Rydberg blockade on a 22-site patch of the honeycomb lattice, at detuning Δ = 1

22 atoms sit on a triangular grid of spacing 1 (dots are empty):
   .   .   .   1   2   .   3
 .   .   4   5   .   6   7
   .   8   .   9  10   .  11
12   .  13  14   .  15   .
  16  17   .  18  19   .   .
20   .  21  22   .   .   .
A radius of 2.3 blockades 83 pairs. No such pair may be doubly excited. In units of half the Rabi frequency, H = −Σ σˣᵢ − Δk on the allowed configurations, where k counts excited atoms and Δ = 1. Bound the lowest energy E₀.

Bounds, including those on Hψ/ψ, ⟨k⟩ and the cliques' levels, are rounded outwards (lower ones down, upper ones up). Widths come from the printed bounds.

Keeping the blockade only inside the cliques {1,2,5,6,9,10}, {3,7,11}, {4,8}, {12,16,20}, {13,14,17,18,21,22}, {15,19} enlarges the space, which can only lower the energy. Each clique is then a superatom whose drive grows as √size, with lowest level −(1 + √(1 + 4×6))/2 = −3, −(1 + √(1 + 4×3))/2 > −2.303 and −(1 + √(1 + 4×2))/2 = −2, so E₀ ≥ −2×3 − 2×2.303 − 2×2 = −14.606.

Off-diagonal elements are ≤ 0, so E₀ ≥ min Hψ/ψ for any ψ > 0 (Barta). The N(k) configurations with k excitations leave at most F(k) atoms free to be excited. Take ψ = 0.67ᵏ. Then Hψ/ψ (last column) is lowest for an excited set that leaves the most free:
k | N | such a set | its free atoms | F | −k/0.67 − k − 0.67F ≥
0 | 1 | {} | {1…22} | 22 | −14.74
1 | 22 | {3} | {1,4,5,8,9,10,12…22} | 17 | −13.89
2 | 148 | {1,3} | {8,12…22} | 12 | −13.03
3 | 364 | {1,3,15} | {8,12,13,16,17,20,21,22} | 8 | −12.84
4 | 320 | {2,4,11,19} | {12,16,17,20,21} | 5 | −13.33
5 | 72 | {1,3,8,15,20} | {22} | 1 | −13.14
6 | 2 | {1,3,8,15,20,22} | {} | 0 | −14.96
So this ψ gives E₀ ≥ −14.96. From above, ψ = 0.6ᵏ weights the rows by N×0.36ᵏ ≈ 1, 7.92, 19.2, 17.0, 5.37, 0.435, 0.00435. The unrounded weights give ⟨k⟩ ≥ 2.375, so E₀ ≤ −(1 + 2/0.6)⟨k⟩ ≤ −10.29.

Now let ψ be any function of k. Barta gives E₀ ≥ −13.15 if every ratio r(k) = ψ(k+1)/ψ(k) has F(k)r(k) ≤ 13.15 − k − k/r(k−1). Rounding each down:
  r(0) = 13.15/22 → 0.5977
  r(1) = (13.15 − 1 − 1/0.5977)/17 → 0.6162
  r(2) = (13.15 − 2 − 2/0.6162)/12 → 0.6586
  r(3) = (13.15 − 3 − 3/0.6586)/8 → 0.6993
  r(4) = (13.15 − 4 − 4/0.6993)/5 → 0.6859
  r(5) = (13.15 − 5 − 5/0.6859)/1 → 0.8603
and finally 13.15 − 6 − 6/0.8603 ≈ 0.18 ≥ 0. This is a tridiagonal eigenproblem with squared off-diagonals (k+1)F(k) = 22, 34, 36, 32, 25, 6. Rayleigh's upper bound replaces F(k) by its mean (k+1)N(k+1)/N(k), giving 22, 2²×148/22 ≈ 26.9, 3²×364/148 ≈ 22.1, 4²×320/364 ≈ 14.1, 5²×72/320 ≈ 5.63, 6²×2/72 ≈ 1.00.

Or each excited atom brings its own factor:
atoms | neighbours | factor | true occupation ≈
3, 20 | 3: {2,6,7,11} | 0.83 | 0.25
11, 12 | 11: {3,6,7,10,15} | 0.79 | 0.22
1, 22 | 1: {2,4,5,6,9,10} | 0.86 | 0.22
4, 19 | 4: {1,5,8,9,13,14} | 0.9 | 0.24
7, 16 | 7: {2,3,6,10,11,15} | 0.56 | 0.07
2, 21 | 2: {1,3,5,6,7,9,10} | 0.79 | 0.17
8, 15 | 8: {4,5,9,12,13,14,16,17} | 0.77 | 0.16
5, 18 | 5: {1,2,4,6,8,9,10,13,14} | 0.35 | 0.06
6, 17 | 6: {1,2,3,5,7,9,10,11,15} | 0.28 | 0.02
10, 13 | 10: {1,2,5,6,7,9,11,14,15,18,19} | 0.32 | 0.03
9, 14 | 9: {1,2,4,5,6,8,10,13,14,15,18,19} | 0.22 | 0.01
Of the 929 configurations, none is worse than the first of these three:
  {1,7,13,19,20} excited, none free: −5 − 1/0.86 − 1/0.56 − 1/0.32 − 1/0.9 − 1/0.83 ≥ −13.390
  {4,6,17,19} excited, none free: −4 − 2/0.9 − 2/0.28 ≥ −13.366
  none excited, all free: −2×0.86 − 4×0.79 − 2×0.83 − 2×0.9 − 2×0.35 − 2×0.28 − 2×0.56 − 2×0.77 − 2×0.22 − 2×0.32 ≥ −13.340
So E₀ ≥ −13.390, against −14.96 with one factor.

Barta's and Rayleigh's bounds, each optimized separately, with parameters counted after symmetry and widths relative to the 4.8802 that driving provably gains below −6:
  ψ(k), from the two tridiagonal eigenvalues (6 parameters): [−13.1465, −10.3849], 57%
  a factor per excited atom (11 parameters): [−13.3259, −10.7342], 53%
  × a function of k (16 parameters): [−12.2201, −10.7706], 30%
  × a factor per free atom (27 parameters, 0.1 s): [−11.2468, −10.8643], 7.8%
  × pair factors at distance 2 in the blockade graph (65 parameters, 0.6 s): [−11.0775, −10.8706], 4.2%
  eigenvector (all 929 configurations): [−10.8803, −10.8802]

Elsewhere ψ(k) gives [−4.41, −4.01] at Δ = −4, [−10.22, −8.26] at Δ = 0, [−16.84, −13.44] at Δ = 2 and [−120.31, −120.05] at Δ = 20. For large Δ the ends approach −6Δ − 6/Δ and −6Δ − 1.00/Δ.